The order of the levels of a Woods–Saxon model of the neutrons in ¹⁹⁶Pt

In the continuum in three dimensions, H = −21∇² + V(r), in MeV and fm, with V(r) = −44/(1 + e^(1.5(r − 7.4))). The spin–orbit term −0.7(ℓ·s)V′/r is added. The parameters are round model values. A level's label starts with its number of radial nodes plus one. In what order do the bound levels come, as 118 spin-½ particles fill them, and how short a proof does each step have?

Bounds are rounded outwards (lower ones down, upper ones up), and each staircase's heights away from the curve that it bounds, sometimes with an extra margin. Gaps between levels come from the printed numbers.

At a fixed energy ε, the reduced radial function obeys w″ = Qw, with Q = ℓ(ℓ + 1)/r² + (U − ε)/21 and U the whole potential. By Sturm's theorem its zeros count the sector's levels below ε, and raising Q can only remove zeros. So a staircase above Q can prove that one level is below ε, and a staircase below Q that the next is above. The table lists consecutive levels from a validated integration, leaving out the deepest, with the running number of states. It then gives the gap to the next level, between the middles of their intervals and relative to the lower one's binding energy, a separating ε, and the fewest steps found for the two staircases, with at most 60 each and round radii.

level | E between | states | gap | ε | steps
2d3/2 | −14.429 and −14.428 | 68 | 1.8% | – | none found
3s1/2 | −14.168 and −14.167 | 70 | 2.7% | – | none found
1h11/2 | −13.780 and −13.779 | 82 | 31% | −12 | 15 + 7
1h9/2 | −9.576 and −9.575 | 92 | 4.0% | – | none found
2f7/2 | −9.197 and −9.196 | 100 | 22% | −8.2 | 46 + 21
1i13/2 | −7.190 and −7.189 | 114 | 1.5% | – | none found
3p3/2 | −7.084 and −7.083 | 118 | 3.4% | – | none found
2f5/2 | −6.844 and −6.843 | 124 | 9.7% | – | none found
3p1/2 | −6.178 and −6.177 | 126 | 59% | −4 | 21 + 29
2g9/2 | −2.508 and −2.507 | 136 | – | – | –
In this model the 118 particles close the 3p3/2 shell, at least 0.239 below 2f5/2.

One of these pairs of staircases is written out below. On a step of height ±k², let a be k times its length. Then y = w′/w becomes k(y + k tanh a)/(k + y tanh a) for +k², and k(y − k tan a)/(k + y tan a) for −k². w starts at zero, and the last step adds a zero if it's entered with y < −k. A wall is an infinitely high step, which starts w at zero or ends the count. Each row gives the radius where a step ends, its height (proved in interval arithmetic), a, the new y and the zeros so far. The proof itself uses unrounded a and y.

For 1h11/2 < −12, ℓ = 5 and ℓ·s = 5/2, and a staircase above Q must give at least one zero:
r | height | a | y | zeros
2.65 | wall | – | ∞ | 0
3.5 | 2.749 | 1.409 | 1.869 | 0
4 | 0.927 | 0.4814 | 1.231 | 0
4.4 | 0.356 | 0.2387 | 0.9240 | 0
4.8 | 0.036 | 0.07589 | 0.6855 | 0
5.1 | −0.202 | 0.1348 | 0.5175 | 0
5.4 | −0.338 | 0.1744 | 0.3588 | 0
5.7 | −0.441 | 0.1992 | 0.2026 | 0
6.5 | −0.513 | 0.5730 | −0.2195 | 0
6.8 | −0.435 | 0.1979 | −0.3768 | 0
7.1 | −0.297 | 0.1635 | −0.5268 | 0
7.4 | −0.114 | 0.1013 | −0.6669 | 0
7.8 | 0.161 | 0.1605 | −0.8200 | 0
8.4 | 0.517 | 0.4314 | −0.9837 | 0
∞ | 0.821 | – | k ≈ 0.9061 | 1

For 1h9/2 > −12, ℓ = 5 and ℓ·s = −3, and a staircase below Q must give no zeros:
r | height | a | y | zeros
3.6 | 0.804 | 3.228 | 0.8995 | 0
4.3 | 0.132 | 0.2543 | 0.6124 | 0
4.9 | −0.196 | 0.2656 | 0.3575 | 0
6.6 | −0.372 | 1.037 | −0.3386 | 0
7.1 | −0.173 | 0.2080 | −0.5147 | 0
7.8 | 0.108 | 0.2300 | −0.6819 | 0
∞ | 0.515 | – | k ≈ 0.7176 | 0